Proving the ground-state spin of a linear trimer of e_g ions with six electrons as Hund's coupling varies

The cluster has six orbitals and six electrons, with model parameters in eV:
- ions A and C: orbitals z² and x²−y² at ε = 0, with x²−y² raised by 0.5; U = 5, J = 0.8
- ion B: orbitals z² and x²−y² at ε = −2, with x²−y² raised by 0.5; U = 5, J = 0.8
Each atom has Σ εᵢnᵢ + U Σ nᵢ↑nᵢ↓, plus Kanamori's (U − 5J/2)nᵢnⱼ − 2J Sᵢ·Sⱼ + J(c†ᵢ↑c†ᵢ↓cⱼ↓cⱼ↑ + h.c.) for each pair of its orbitals. The hopping −t Σσ (c†ᵢσ cⱼσ + h.c.) has t = 0.4 for A(z²)–B(z²) and B(z²)–C(z²); t = 0.1 for A(x²−y²)–B(x²−y²) and B(x²−y²)–C(x²−y²).

Let H(λ) be this Hamiltonian with J multiplied by λ. E(S) is the finite model's lowest energy with six electrons and total spin S. Which spin is lowest at each point of 0.2 ≤ λ ≤ 0.6?

Lower bounds are rounded down, intervals where the spin is proved are rounded inwards, and those that contain a crossing outwards. Percentages come from the printed intervals.

Values on a grid prove nothing in between, but each E is a minimum of functions linear in λ, and so is concave. It therefore lies above the chord through any two lower bounds, between their points, and below the straight line ⟨H(λ)⟩ of any one trial state, whose slope is that state's energy of the J terms per unit λ. The lower bounds below come from verified Cholesky factorizations (the numbers of multiplets are 175 for S = 0 and 189 for S = 1; 0.1 s in all), and the lines from the lowest state at each point, rounded upwards.

λ | E(0) ≥ | line above E(0) | E(1) ≥ | line above E(1) | other spins ≥
0.2 | 10.8280 | 11.8095 − 4.907λ | 10.8459 | 11.4739 − 3.1395λ | 10.9175
0.213 | 10.7636 | 11.8255 − 4.9849λ | 10.7673 | 12.2745 − 7.0756λ | 10.8258
0.22 | 10.7287 | 11.8302 − 5.0064λ | 10.7177 | 12.2798 − 7.1λ | 10.7763
0.3 | 10.1835 | 12.326 − 7.1413λ | 10.1477 | 12.289 − 7.1375λ | 10.2089
0.6 | 8.0362 | 12.3364 − 7.1668λ | 8.0019 | 12.2987 − 7.1611λ | 8.0653

The lines above E(1) from λ = 0.3 and 0.6 meet at λ ≈ 0.411017, at a height of 9.3554. The nearest rival chord, under E(0), is at 9.3889 there and clears both ends too, so S = 1 on that whole interval. Between λ = 0.22 and 0.213, the chord under E(0) minus the line 12.2798 − 7.1λ above E(1) goes from 0.0109 to −0.0039, which gives S = 1 from 0.22 down to 0.215. The points were chosen one at a time, each near the middle of a long stretch that was still open. Using every interval's chords and the lines from its two ends, they decide this much:

point added | proved | share of the range left open
0.2 and 0.6 | S = 0 on (0.2, 0.208); S = 1 on (0.412, 0.6) | 51%
0.3 | S = 0 on (0.2, 0.208); S = 1 on (0.249, 0.6) | 10%
0.22 | S = 0 on (0.2, 0.212); S = 1 on (0.215, 0.6) | 0.75%
0.213 | S = 0 on (0.2, 0.2147); S = 1 on (0.21482, 0.6) | 0.030%

The singlet and the triplet cross somewhere in 0.21470 ≤ λ ≤ 0.21482. At λ = 0.213 their lines' slopes are −4.9849 and −7.0756, so raising λ favours the triplet.